Masses 1, 1 and 4 with charges 1, 2 and 3 in a 3D trap, at coupling 0.2

In the 3D continuum (ħ = 1), with no exchange symmetry imposed,
H = p₁²/2 + p₂²/2 + p₃²/8 + r₁²/2 + r₂² + 3r₃²/2 + 0.4/r₁₂ + 0.6/r₁₃ + 1.2/r₂₃.
Bound the lowest energy E.

Final and intermediate bounds are rounded outwards (lower ones down, upper ones up), with their coefficients rounded in the safe direction. Gaps come from the printed bounds.

1. No repulsion. Dropping the positive repulsion leaves independent oscillators, so E ≥ (3/2)(1 + √2 + √3/2) ≥ 4.920.

2. Tangents. By convexity in r², g/r ≥ 3g/(2d) − gr²/(2d³):
d = 1.8: 0.4/r₁₂ ≥ 0.3333 − 0.069r₁₂²/2
d = 1.5: 0.6/r₁₃ ≥ 0.6 − 0.178r₁₃²/2
d = 1.4: 1.2/r₂₃ ≥ 1.2857 − 0.438r₂₃²/2
The potential is then at least 2.219 + Σ Kᵢⱼrᵢ·rⱼ/2, with K = [0.753, 0.069, 0.178; 0.069, 1.493, 0.438; 0.178, 0.438, 2.384].

3. A sum of squares. For symmetric B and the mass matrix M, Σ ‖(∇ⱼ + (Br)ⱼ)ψ‖²/(2mⱼ) ≥ 0 says that the kinetic energy plus r·BM⁻¹Br/2 is at least (3/2)Σ Bᵢᵢ/mᵢ. B = [0.86, 0.03, 0.11; 0.03, 1.21, 0.22; 0.11, 0.22, 3.04] leaves
K − BM⁻¹B = [0.009475, 0.00085, −0.0068; 0.00085, 0.0159, 0.0013; −0.0068, 0.0013, 0.0131],
which is diagonally dominant, hence nonnegative. Dropping it, E ≥ 2.219 + (3/2)(0.86 + 1.21 + 3.04/4) = 6.464.

4. A Gaussian trial state. In exp(−r·Cr/20), ⟨pᵢ²⟩ = 0.15Cᵢᵢ, and each Cartesian component has the covariance 5C⁻¹. A component of rᵢⱼ has the variance σ² = 5(C⁻¹ᵢᵢ + C⁻¹ⱼⱼ − 2C⁻¹ᵢⱼ), and ⟨1/rᵢⱼ⟩ = √(2/π)/σ. Take C = [8, 0, 1; 0, 12, 3; 1, 3, 29], whose leading minors are 8, 96, 2700, with C⁻¹ = [339, 3, −12; 3, 231, −24; −12, −24, 96]/2700.
Kinetic energy: 0.075(8 + 12 + 29/4) ≤ 2.0438
Trap: (15/2)(339 + 2·231 + 3·96)/2700 = 3.025
Repulsion: √(1080/π)·(0.4/√564 + 0.6/√459 + 1.2/√375) ≤ 1.9805
So E ≤ 2.0438 + 3.025 + 1.9805 ≤ 7.050.

Result: 6.464 ≤ E ≤ 7.050. The gap is 27.5% of the trial energy's rise above step 1, 2.13.

Second case. With no exchange symmetry imposed,
H = p₁²/2 + p₂²/2 + p₃²/8 + r₁²/2 + r₂² + 3r₃²/2 + 1/r₁₂ + 1.5/r₁₃ + 3/r₂₃.

1. No repulsion. As in the last case.

2. Tangents. By convexity in r², g/r ≥ 3g/(2d) − gr²/(2d³):
d = 2: 1/r₁₂ ≥ 0.75 − 0.125r₁₂²/2
d = 1.7: 1.5/r₁₃ ≥ 1.3235 − 0.306r₁₃²/2
d = 1.6: 3/r₂₃ ≥ 2.8125 − 0.733r₂₃²/2
The potential is then at least 4.886 + Σ Kᵢⱼrᵢ·rⱼ/2, with K = [0.569, 0.125, 0.306; 0.125, 1.142, 0.733; 0.306, 0.733, 1.961].

3. A sum of squares. B = [0.74, 0.06, 0.2; 0.06, 1.04, 0.42; 0.2, 0.42, 2.63] leaves
K − BM⁻¹B = [0.0078, −0.0028, 0.0013; −0.0028, 0.0127, 0.00805; 0.0013, 0.00805, 0.015375],
which is diagonally dominant, hence nonnegative. Dropping it, E ≥ 4.886 + (3/2)(0.74 + 1.04 + 2.63/4) ≥ 8.542.

4. A Gaussian trial state. Take C = [7, 1, 2; 1, 10, 5; 2, 5, 25], whose leading minors are 7, 69, 1530, with C⁻¹ = [225, −15, −15; −15, 171, −33; −15, −33, 69]/1530.
Kinetic energy: 0.075(7 + 10 + 25/4) ≤ 1.7438
Trap: (15/2)(225 + 2·171 + 3·69)/1530 ≤ 3.7942
Repulsion: √(612/π)·(1/√426 + 1.5/√324 + 3/√306) ≤ 4.2330
So E ≤ 1.7438 + 3.7942 + 4.2330 = 9.771.

Result: 8.542 ≤ E ≤ 9.771. The gap is 25.3% of the trial energy's rise above step 1, 4.851.

Third case. With no exchange symmetry imposed,
H = p₁²/2 + p₂²/2 + p₃²/8 + r₁²/2 + r₂² + 3r₃²/2 + 2/r₁₂ + 3/r₁₃ + 6/r₂₃.

1. No repulsion. Dropping the positive repulsion leaves independent oscillators, so E ≥ (3/2)(1 + √2 + √3/2) ≥ 4.92.

2. Tangents. By convexity in r², g/r ≥ 3g/(2d) − gr²/(2d³):
d = 2.2: 2/r₁₂ ≥ 1.363 − 0.188r₁₂²/2
d = 2: 3/r₁₃ ≥ 2.25 − 0.375r₁₃²/2
d = 2: 6/r₂₃ ≥ 4.5 − 0.75r₂₃²/2
The potential is then at least 8.113 + Σ Kᵢⱼrᵢ·rⱼ/2, with K = [0.437, 0.188, 0.375; 0.188, 1.062, 0.75; 0.375, 0.75, 1.875].

3. A sum of squares. B = [0.63, 0.1, 0.26; 0.1, 0.99, 0.45; 0.26, 0.45, 2.52] leaves
K − BM⁻¹B = [0.0132, −0.00325, 0.0024; −0.00325, 0.021275, −0.005; 0.0024, −0.005, 0.0173],
which is diagonally dominant, hence nonnegative. Dropping it, E ≥ 8.113 + (3/2)(0.63 + 0.99 + 2.52/4) ≥ 11.48.

4. A Gaussian trial state. Take C = [6, 1, 3; 1, 9, 6; 3, 6, 22], whose leading minors are 6, 53, 905, with C⁻¹ = [162, −4, −21; −4, 123, −33; −21, −33, 53]/905.
Kinetic energy: 0.075(6 + 9 + 22/4) ≤ 1.538
Trap: (15/2)(162 + 2·123 + 3·53)/905 ≤ 4.699
Repulsion: √(362/π)·(2/√293 + 3/√257 + 6/√242) ≤ 7.404
So E ≤ 1.538 + 4.699 + 7.404 ≤ 13.65.

Result: 11.48 ≤ E ≤ 13.65. The gap is 24.9% of the trial energy's rise above step 1, 8.73.